A sum of squares for the Ising model in a tilted field on an infinite comb

Each site has a spin ½ with Pauli matrices X, Y, Z, and a string is a product of these. H is the sum of h over all shifts of the site numbers by multiples of 2. Enclose the ground-state energy per cell, e₀, for
  (a) h = −3Z₁Z₂ − 3Z₁Z₃ − 2X₁ − 2X₂ − 2Z₁ − 2Z₂
  (b) h = Z₁Z₂ + Z₁Z₃ − 4X₁ − 4X₂ − Z₁ − Z₂
  (c) h = −Z₁Z₂ − 4Z₁Z₃ − 3X₁ − 3X₂ − Z₁ − 2Z₂

Bounds are rounded outwards (lower ones down, upper ones up). Unless stated otherwise, percentages come from the rounded numbers as printed.

(a) Giving each term its own lowest eigenvalue, e₀ ≥ −14. The aim is to write the energy as a constant plus squares A†A, whose means cannot be negative. H is unchanged by shifts. Average the ground state over them, and write ≃ between operators that then have equal means. In A†A, two strings with real coefficients leave a cross term only if they commute, and a relative factor i reverses that. Take
  A₁ = 9 − 3Z₁Z₂ − 2X₂ − 5Z₁ + 2iY₁
    A₁†A₁ = 123 − 54Z₁Z₂ − 36X₂ − 90Z₁ + 30Z₂ − 12X₁Z₂ + 20Z₁X₂ − 20X₁
  A₂ = 8 − 3Z₁Z₂ − X₁ − 6Z₂ + 3iY₂
    A₂†A₂ = 119 − 48Z₁Z₂ − 16X₁ − 96Z₂ + 36Z₁ − 18Z₁X₂ + 12X₁Z₂ − 36X₂
  A₃ = 6Z₁ − 6Z₃ + 2iY₃ − iY₁Z₃ − iY₃Z₅
    A₃†A₃ = 78 − 72Z₁Z₃ − 12X₁Z₃ − 24X₃ + 12X₃Z₅ − 4Z₅ ≃ 78 − 72Z₁Z₃ − 24X₁ − 4Z₁
Let W = 2A₁†A₁ + 2A₂†A₂ + 3A₃†A₃, and compare it with the energy term by term:
operator | coefficient in W | in 72h
Z₁Z₂ | 2·(−54) + 2·(−48) = −204 | −216
Z₁Z₃ | 3·(−72) = −216 | −216
X₁ | 2·(−20) + 2·(−16) + 3·(−24) = −144 | −144
X₂ | 2·(−36) + 2·(−36) = −144 | −144
Z₁ | 2·(−90) + 2·36 + 3·(−4) = −120 | −144
Z₂ | 2·30 + 2·(−96) = −132 | −144
X₁Z₂ | 2·(−12) + 2·12 = 0 | 0
Z₁X₂ | 2·20 + 2·(−18) = 4 | 0
1 | 2·123 + 2·119 + 3·78 = 718 | 0
So 72h ≃ W − 718 − 12Z₁Z₂ − 24Z₁ − 12Z₂ − 4Z₁X₂. As ⟨W⟩ ≥ 0 and no string's mean exceeds 1 in size, e₀ ≥ (−718 − 12 − 24 − 12 − 4)/72 = −385/36 ≥ −10.6945.

For an upper bound, take these blocks side by side (unnormalized, with Z = 1 on ↑), repeated every two sites:
  7|↑⟩ + |↓⟩ on site 1, with ⟨X₁⟩ = 7/25, ⟨Z₁⟩ = 24/25
  5|↑⟩ + |↓⟩ on site 2, with ⟨X₂⟩ = 5/13, ⟨Z₂⟩ = 12/13
A term's mean is the product of its parts' means in the blocks. This gives ⟨h⟩ = −3·(24/25)·(12/13) − 3·(24/25)·(24/25) − 2·(7/25) − 2·(5/13) − 2·(24/25) − 2·(12/13) ≤ −10.5186.

Hence −10.6945 ≤ e₀ ≤ −10.5186, a gap of 1.7% of the trial energy's depth below the spectrum's mean (at 0). A ring of 12 sites gives −10.572 (uncertified). Of the unrounded lower bound's slack in that ring, in shares rounded to add up, the squares in turn hold 28%, 12%, 4%, and the leftover terms 56%.

(b) Term by term, e₀ ≥ −12. Average as before. Take
  A₁ = 4 + Z₁Z₂ − 4X₂ − Z₂
    A₁² = 34 + 8Z₁Z₂ − 32X₂ − 8Z₂ − 2Z₁
  A₂ = 4 + Z₁Z₃ + Z₃Z₅ − 4X₃ − Z₃
    A₂² = 35 + 8Z₁Z₃ + 8Z₃Z₅ − 32X₃ − 8Z₃ + 2Z₁Z₅ − 2Z₁ − 2Z₅ ≃ 35 + 16Z₁Z₃ − 32X₁ − 12Z₁ + 2Z₁Z₅
  A₃ = 5 − 5X₅ − Z₁Z₅
    A₃² = 51 − 50X₅ − 10Z₁Z₅ ≃ 51 − 50X₁ − 10Z₁Z₅
Let W = 10A₁² + 5A₂² + A₃²:
operator | in W | in 80h
Z₁Z₂ | 10·8 = 80 | 80
Z₁Z₃ | 5·16 = 80 | 80
X₁ | 5·(−32) − 50 = −210 | −320
X₂ | 10·(−32) = −320 | −320
Z₁ | 10·(−2) + 5·(−12) = −80 | −80
Z₂ | 10·(−8) = −80 | −80
Z₁Z₅ | 5·2 − 10 = 0 | 0
1 | 10·34 + 5·35 + 51 = 566 | 0
So 80h ≃ W − 566 − 110X₁. Thus e₀ ≥ (−566 − 110)/80 = −8.45.

For an upper bound, take the state, repeated every two sites:
  4|↑↑⟩ + 4|↑↓⟩ + 4|↓↑⟩ + 3|↓↓⟩ on sites 1 and 2, with ⟨X₁⟩ = ⟨X₂⟩ = 56/57, ⟨Z₁⟩ = ⟨Z₂⟩ = 7/57, ⟨Z₁Z₂⟩ = −7/57
This gives ⟨h⟩ = −7/57 + (7/57)·(7/57) − 4·(56/57) − 4·(56/57) − 7/57 − 7/57 ≤ −8.2129.

Hence −8.45 ≤ e₀ ≤ −8.2129, a gap of 2.9% of the trial energy's depth below the spectrum's mean (at 0). A ring of 12 sites gives −8.291. The squares hold 24%, 33%, 17%, and the leftover terms 26%.

(c) Term by term, e₀ ≥ −14. Average as before. Take
  A₁ = 6Z₁Z₂ − 2X₂ − 3Z₁ − iY₂ − 5iZ₁Y₂
    A₁†A₁ = 75 − 40Z₂ − 60X₂ − 20Z₁Z₂ + 10Z₁
  A₂ = 3 − 11Z₃ + 2X₅ + 7Z₅ + 6iY₃ − 2iZ₁Y₃
    A₂†A₂ = 223 − 66Z₃ + 12X₅ + 42Z₅ − 44Z₃X₅ − 154Z₃Z₅ − 132X₃ + 44Z₁X₃ − 24Z₁ ≃ 223 − 48Z₁ − 120X₁ − 154Z₁Z₃
Let W = 2A₁†A₁ + A₂†A₂:
operator | in W | in 40h
Z₁Z₂ | 2·(−20) = −40 | −40
Z₁Z₃ | −154 | −160
X₁ | −120 | −120
X₂ | 2·(−60) = −120 | −120
Z₁ | 2·10 − 48 = −28 | −40
Z₂ | 2·(−40) = −80 | −80
1 | 2·75 + 223 = 373 | 0
So 40h ≃ W − 373 − 6Z₁Z₃ − 12Z₁. Thus e₀ ≥ (−373 − 6 − 12)/40 = −9.775.

For an upper bound, take these blocks side by side, repeated every four sites:
  5|↑⟩ + 2|↓⟩ on site 2, with ⟨X₂⟩ = 20/29, ⟨Z₂⟩ = 21/29
  6|↑↑⟩ + |↑↓⟩ + |↓↑⟩ on sites 3 and 5, with ⟨X₃⟩ = ⟨X₅⟩ = 6/19, ⟨Z₃⟩ = ⟨Z₅⟩ = 18/19, ⟨Z₃Z₅⟩ = 17/19
  5|↑⟩ + 2|↓⟩ on site 4, with ⟨X₄⟩ = 20/29, ⟨Z₄⟩ = 21/29
The terms of h and of its shift by 2 give e₀ ≤ [−(18/19)·(21/29) − 4·(18/19)·(18/19) − 3·(6/19) − 3·(20/29) − 18/19 − 2·(21/29) − (18/19)·(21/29) − 4·(17/19) − 3·(6/19) − 3·(20/29) − 18/19 − 2·(21/29)]/2 ≤ −9.6824.

Hence −9.775 ≤ e₀ ≤ −9.6824, a gap of 0.96% of the trial energy's depth below the spectrum's mean (at 0). A ring of 12 sites gives −9.713. The squares hold 23%, 28%, and the leftover terms 49%.